Hydrogen in a lens-shaped cavity and an electric field

Hard paraboloids keep an electron to r + z < 6 and r − z < 12, with H = −½∇² − 1/r − 0.05z, in atomic units. Enclose E, the lowest level with L_z = 1, in the 3D continuum.

Bounds are rounded outwards (lower ones down, upper ones up), as are the least and greatest ratios before they are added. Gaps come from the printed numbers.

The cavity runs from z = −6 to 3, so the free atom gives E ≥ −0.125 − 0.15.

With ξ = r + z, η = r − z and ψ = (x + iy) f(ξ)g(η), r(H − ε)ψ/ψ = α(ξ) + β(η) − 1, where
  αf = −ξf″ − 2f′ + (−0.0125ξ² − ½εξ)f,
  βg = −ηg″ − 2g′ + (0.0125η² − ½εη)g.
For positive f and g that vanish at the wall, min α + min β ≥ 1 proves E ≥ ε, and max α + max β ≤ 1 proves E ≤ ε, since (H − ε)ψ/ψ then has one sign (Barta). Put ξ = 6t in f and η = 12t in g, with derivatives in t from now on. When a quotient's numerator and denominator are expanded in t^j(1 − t)^(n − j), it is a weighted mean of the ratios of their coefficients.

At ε = −0.01:
  αf = −(1/6)t f″ − (1/3)f′ + (0.03t − 0.45t²)f, and a finite α needs f″(1) = −2f′(1),
  f = (1 − t)(2 − t) = 2 − 3t + t²,
  α = (1 + 0.06t − 0.93t² + 0.45t³)/(2 − t),
  with ratios 1/2 ≈ 0.50000, 3.06/5 ≈ 0.61200, 2.19/4 ≈ 0.54750, 0.58/1 ≈ 0.58000.
  3βg = −0.25t g″ − 0.5g′ + (0.18t + 5.4t²)g, and a finite β needs g″(1) = −2g′(1),
  g = (1 − t)(18 − 37t + 23t² + 10t³ − 21t⁴ + 11t⁵ − 2t⁶) = 18 − 55t + 60t² − 13t³ − 31t⁴ + 32t⁵ − 13t⁶ + 2t⁷,
  β = (27.5 − 59.26t + 67.04t² − 64.16t³ + 17.5t⁴ + 78.22t⁵ − 111.42t⁶ + 59.04t⁷ − 10.8t⁸)/[3(18 − 37t + 23t² + 10t³ − 21t⁴ + 11t⁵ − 2t⁶)],
  with ratios 27.5/54 ≈ 0.50926, 160.74/321 ≈ 0.50075, 422.22/804 ≈ 0.52515, 633.62/1137 ≈ 0.55727, 553.2/1017 ≈ 0.54395, 313.32/600 ≈ 0.52220, 117.78/231 ≈ 0.50987, 27.48/54 ≈ 0.50889, 3.66/6 ≈ 0.61000.
Since 0.5000 + 0.5007 > 1, E ≥ −0.01.

At ε = 0.04:
  αf = −(1/6)t f″ − (1/3)f′ − (0.12t + 0.45t²)f,
  f = (1 − t)(17 − 7t − t²) = 17 − 24t + 6t² + t³,
  α = (8 − 0.04t − 6.81t² + 3.27t³ + 0.45t⁴)/(17 − 7t − t²),
  with ratios 8/17 ≈ 0.4706, 31.96/61 ≈ 0.5239, 41.07/80 ≈ 0.5134, 21.53/45 ≈ 0.4784, 4.87/9 ≈ 0.5411.
  3βg = −0.25t g″ − 0.5g′ − (0.72t − 5.4t²)g,
  g = (1 − t)(29 − 49t + 8t² + 54t³ − 62t⁴ + 29t⁵ − 5t⁶) = 29 − 78t + 57t² + 46t³ − 116t⁴ + 91t⁵ − 34t⁶ + 5t⁷,
  β = (39 − 67.38t + 7.38t² + 125.14t³ − 282.68t⁴ + 406.24t⁵ − 355.68t⁶ + 160.2t⁷ − 27t⁸)/[3(29 − 49t + 8t² + 54t³ − 62t⁴ + 29t⁵ − 5t⁶)],
  with ratios 39/87 ≈ 0.4483, 244.62/549 ≈ 0.4456, 627.72/1431 ≈ 0.4387, 938.44/2091 ≈ 0.4488, 825.42/1929 ≈ 0.4279, 500.22/1170 ≈ 0.4275, 206.08/459 ≈ 0.4490, 47.16/108 ≈ 0.4367, 5.22/12 ≈ 0.4350.
Since 0.542 + 0.449 < 1, E ≤ 0.04.

Polynomials fitted to flatten α and β do better, and are checked exactly. Numerical solutions guide the fits and each ε. The ranges are taken at ε ≈ E, and gaps are relative to the rise 0.144 above the free level. Degrees 2 and 3 gave no enclosure.
degree | range of α | range of β | lower | upper | relative gap | seconds
4 | 0.025 | 0.070 | −0.011 | 0.038 | 0.34 | 0.2
6 | 5.0e-5 | 0.010 | 0.0168 | 0.0211 | 0.030 | 0.1
8 | 5.7e-7 | 3.2e-4 | 0.01855 | 0.01869 | 9.7e-4 | 0.2
11 | 3.9e-10 | 8.2e-7 | 0.01862212 | 0.01862245 | 2.3e-6 | 0.2
15 | 7.2e-15 | 3.3e-10 | 0.01862228534 | 0.01862228548 | 9.7e-10 | 0.3
α and β approach the separation constants 0.5240 and 0.4760 (uncertified).

Varying the limit on r + z:
limit on r + z | lower | upper
4.2 | 0.14678 | 0.14679
5.4 | 0.05232 | 0.05233
6 | 0.01862 | 0.01863
8.4 | −0.06869 | −0.06868